17 free fermions in a floor plan of ten rectangles

A · · ·
B C · ·
D E F G
H I J ·

The lettered columns are 2, 1, 2 and 3 wide, and the rows, from the top, 3, 2, 2 and 1 high. Spinless fermions fill the lowest 17 levels λₙ of the continuum −∇² in their union, which has hard walls. Bound each level and the total energy. How sharp is Yang's inequality?

Bounds are rounded outwards (lower ones down, upper ones up). Gaps and percentages come from the printed bounds.

With area 33, the Li–Yau bound on the sum is 2π×17²/33 ≥ 55.02. Cutting the region into rectangles, and freeing each side that isn't entirely wall, lowers every level. A rectangle's levels are π² times the sum of (half-waves/length)² along x and y:

piece | size | hard on | levels/π²
A | 2×3 | left, right, top | (1/2)² + (1/6)² = 5/18; (1/2)² + (1/2)² = 1/2; too high: (1/2)² + (5/6)² = 17/18
BC | 3×2 | left, right | (1/3)² + 0 = 1/9; (1/3)² + (1/2)² = 13/36; (2/3)² + 0 = 4/9; (2/3)² + (1/2)² = 25/36; too high: 1 + 0 = 1
DEFHIJ | 5×3 | left, bottom | (1/10)² + (1/6)² = 17/450; (3/10)² + (1/6)² = 53/450; (1/10)² + (1/2)² = 13/50; (1/2)² + (1/6)² = 5/18; (3/10)² + (1/2)² = 17/50; (1/2)² + (1/2)² = 1/2; (7/10)² + (1/6)² = 233/450; (1/10)² + (5/6)² = 317/450; (7/10)² + (1/2)² = 37/50; too high: (3/10)² + (5/6)² = 353/450
G | 3×2 | right, bottom, top | (1/6)² + (1/2)² = 5/18; (1/2)² + (1/2)² = 1/2; too high: (5/6)² + (1/2)² = 17/18

Hard partitions raise every level:

piece | size | levels/π²
A | 2×3 | (1/2)² + (1/3)² = 13/36; (1/2)² + (2/3)² = 25/36; 1 + (1/3)² = 10/9; too high: (1/2)² + 1 = 5/4
BC, G | 3×2 | (1/3)² + (1/2)² = 13/36; (2/3)² + (1/2)² = 25/36; (1/3)² + 1 = 10/9; too high: 1 + (1/2)² = 5/4
DEFHIJ | 5×3 | (1/5)² + (1/3)² = 34/225; (2/5)² + (1/3)² = 61/225; (3/5)² + (1/3)² = 106/225; (1/5)² + (2/3)² = 109/225; (2/5)² + (2/3)² = 136/225; (4/5)² + (1/3)² = 169/225; (3/5)² + (2/3)² = 181/225; (1/5)² + 1 = 26/25; (4/5)² + (2/3)² = 244/225; 1 + (1/3)² = 10/9; too high: (2/5)² + 1 = 29/25

Crouzeix–Raviart levels μₙ on triangles of diameter at most h give 1/λₙ ≤ 1/μₙ + (0.1893h)² (Liu). This proves λ₂₀ ≥ 10.4, which lets the Lehmann–Goerisch method turn 19 piecewise polynomial Ritz functions into lower bounds. Level by level, there are four lower bounds and two upper ones:

n | ≥ cut | ≥ enclosing 8×8 box | ≥ Liu | ≥ Lehmann | ≤ Ritz | ≤ partitioned
1 | 0.372 | 0.308 | 1.096 | 1.10305 | 1.10306 | 1.492
2 | 1.096 | 0.771 | 1.848 | 1.85934 | 1.85935 | 2.676
3 | 1.162 | 0.771 | 2.370 | 2.38687 | 2.38688 | 3.565
4 | 2.566 | 1.233 | 3.019 | 3.03802 | 3.03803 | 3.565
5 | 2.741 | 1.542 | 3.187 | 3.20816 | 3.20817 | 3.565
6 | 2.741 | 1.542 | 3.928 | 3.96901 | 3.96903 | 4.650
7 | 2.741 | 2.004 | 3.983 | 4.01969 | 4.01971 | 4.782
8 | 3.355 | 2.004 | 4.806 | 4.85658 | 4.85660 | 5.966
9 | 3.564 | 2.621 | 5.125 | 5.17610 | 5.17612 | 6.854
10 | 4.386 | 2.621 | 5.593 | 5.65184 | 5.65186 | 6.854
11 | 4.934 | 2.775 | 5.913 | 5.97911 | 5.97913 | 6.854
12 | 4.934 | 3.084 | 6.996 | 7.09227 | 7.09233 | 7.414
13 | 4.934 | 3.084 | 7.032 | 7.12873 | 7.12881 | 7.940
14 | 5.110 | 3.855 | 7.278 | 7.38026 | 7.38036 | 10.265
15 | 6.853 | 3.855 | 8.547 | 8.68380 | 8.68421 | 10.704
16 | 6.952 | 4.009 | 9.002 | 9.16281 | 9.16345 | 10.967
17 | 7.303 | 4.009 | 9.367 | 9.54913 | 9.55026 | 10.967

Below, bracketing sums the cut and partitioned columns, and the finer Liu row and the last row sum theirs. The other rows are separate runs. Rows with a polynomial degree use Lehmann–Goerisch and Ritz, on meshes that are plain or graded towards the re-entrant corners. Liu's totals are compared with the last upper bound.

method | size | total ≥ | total ≤ | gap/upper | time
bracketing | 4 and 4 pieces | 65 | 110 | 41% | –
Liu, h = 0.75 | 476 edges | 75.76 | – | 16% | 40 ms
Liu, h = 0.19 | 7952 edges | 89.09 | – | 1.3% | 0.9 s
degree 2 | 141 functions | no bound, as Ritz value 19 is 10.78 | 94.29 | – | 8 ms
degree 3 | 337 functions | 85.1 | 90.7 | 6.2% | 20 ms
degree 3, graded | 643 functions | 87.6 | 90.5 | 3.2% | 40 ms
degree 5, graded | 2721 functions | 90.2447 | 90.2474 | 0.0030% | 0.2 s

In the plane, Yang's second inequality limits each level to three times the mean of those before it. For n = 2 to 17, the Ritz values make that at most 3.31, 4.45, 5.35, 6.30, 6.96, 7.79, 8.40, 9.17, 9.88, 10.6, 11.3, 12.1, 12.9, 13.5, 14.4, 15.2. It comes closest at n = 15, where Lehmann's bound is 64% of the limit.